Completing the square for He₂H₆⁹⁺ as a hexagonal bipyramid

Nuclei 1–6 (charge 1) are at height z = 0, 0.6 from the z axis, at azimuths 0°, 60°, …, 300°; nucleus 7 (charge 2) is at (0,0,0.48); nucleus 8 (charge 2) is at (0,0,−0.48). They are held fixed. An electron in ℝ³, at distances r₁, …, r₈ from them, has H = −½Δ − 1/r₁ − … − 1/r₆ − 2/r₇ − 2/r₈ in atomic units. We bound its ground energy E from below by an inequality that holds point by point.

Bounds are rounded outwards (lower ones down, upper ones up). Gaps, and the percentages of them closed, come from the printed numbers.

For any real vector field F, ‖∇ψ + Fψ‖² ≥ 0 shows that E is at least the infimum of W = V + ½div F − ½|F|², V being H's potential. With unit vectors uᵢ pointing away from the nuclei, div uᵢ = 2/rᵢ. So F = u₁ + u₂ + u₃ + u₄ + u₅ + u₆ + 2u₇ + 2u₈ cancels V exactly, but reaches |F| = 10 far away and proves only E ≥ −50.

The point group D₆h makes the sites within {1–6} and {7,8} equivalent. The distances are
site | to 1 | to 2 | to 3 | to 4 | to 5 | to 6 | to 7 | to 8
1 | 0 | 0.6 | 1.04 | 1.2 | 1.04 | 0.6 | 0.768 | 0.768
7 | 0.768 | 0.768 | 0.768 | 0.768 | 0.768 | 0.768 | 0 | 0.96

Keep those cusps but let F = Σ fᵢuᵢ weaken with tᵢ = rᵢ/(rᵢ + 0.6). Then V + ½div F = Σ [(fᵢ − Zᵢ)/rᵢ + ½uᵢ·∇fᵢ], Zᵢ being the charges. Tuning the coefficients, and then searching among round ones nearby, gives
f₁ = 1 − 2.3t₁ − 3.9t₁² + 1.2t₁(t₂+t₆) + 0.5t₁(t₃+t₅) − 0.9t₁t₄ + 1.3t₁(t₇+t₈),
f₇ = 2 − 1.1t₇ − 2.5t₇² + 0.9t₇(t₁+t₂+t₃+t₄+t₅+t₆) − 1.2t₇t₈,
and the others by symmetry. Far away every t is 1, so Σ fᵢ = 6×(−0.1) + 2×2.6 = 4.6 and W = −10.58. At some nearer points, in floating point, with W from the two rounded columns before it:
point | all tᵢ | all fᵢ | V + ½div F | ½F² | W
centroid | 0.50 0.50 0.50 0.50 0.50 0.50 0.44 0.44 | 0.08 0.08 0.08 0.08 0.08 0.08 1.98 1.98 | −13.368 | 0.000 | −13.368
midway 1–2 | 0.33 0.33 0.57 0.64 0.64 0.57 0.54 0.54 | 0.64 0.64 −0.12 −0.15 −0.15 −0.12 1.83 1.83 | −10.728 | 2.487 | −13.215
midway 1–7 | 0.39 0.49 0.58 0.61 0.58 0.49 0.39 0.57 | 0.46 0.14 −0.14 −0.16 −0.14 0.14 2.03 1.91 | −11.702 | 1.596 | −13.298
midway 1–3 | 0.46 0.33 0.46 0.57 0.60 0.57 0.49 0.49 | 0.19 0.60 0.19 −0.11 −0.11 −0.11 1.91 1.91 | −12.626 | 0.654 | −13.280
0.6 beyond 1, seen from the centroid | 0.50 0.63 0.73 0.75 0.73 0.63 0.68 0.68 | 0.55 0.06 −0.20 −0.14 −0.20 0.06 1.96 1.96 | −5.124 | 7.125 | −12.249
At a nucleus W stays finite, but can depend on the direction of approach: −11.16 ± 1.07 at 1 and −12.20 ± 0.69 at 7. The lowest value that a search finds is −13.455, at the distances 0.87, 0.40, 0.40, 0.87, 1.2, 1.2, 0.63, 0.94 from the nuclei. Points prove nothing between them, so interval arithmetic covers space, up to symmetry, with about 80000 boxes, and proves W ≥ −13.46 in all of them and beyond. Hence E ≥ −13.46.

W is concave in the coefficients, so tuning them is a convex problem. The proved floors below come from unrounded coefficients, tuned with a penalty on their size and a margin far away to spare boxes; the last column is the optimum without those, on sample points and uncertified. If ten million boxes give no proof, the penalty is raised, and the table counts only the last try. Gaps are measured from the top of −13.1541 ≤ E ≤ −13.1522, which 20 Sturmian shells give in 1.7 s.
terms in fᵢ | coefficients | E ≥ | gap/(−E) | boxes | time | optimum
tᵢ | 2 | −18.2 | 38% | 1000 | 0.5 s | −18.1
up to tᵢ² | 4 | −17.1 | 30% | 2000 | 0.4 s | −16.9
up to tᵢ⁴ | 8 | −14.3 | 8.7% | 60000 | 0.9 s | −14.2
up to tᵢ², tᵢtⱼ | 10 | −13.41 | 2.0% | 500000 | 7.8 s | −13.38
up to tᵢ³, tᵢtⱼ | 12 | −13.223 | 0.54% | 2000000 | 23 s | −13.221
up to tᵢ⁴, tᵢtⱼ, tᵢ²tⱼ, tᵢtⱼ² | 26 | −13.17 | 0.14% | 6000000 | 77 s | −13.162

From the optimum −16.9, two more powers of tᵢ close 72% of the gap, and the products tᵢtⱼ instead close 94%. Leaving out one product and its symmetric partners widens the fourth row's optimal gap by under a fifth for t₁t₂ (0.6 apart), t₁t₃ (1.04 apart), t₁t₄ (1.2 apart), t₁t₇ (0.768 apart) or t₇t₈ (0.96 apart).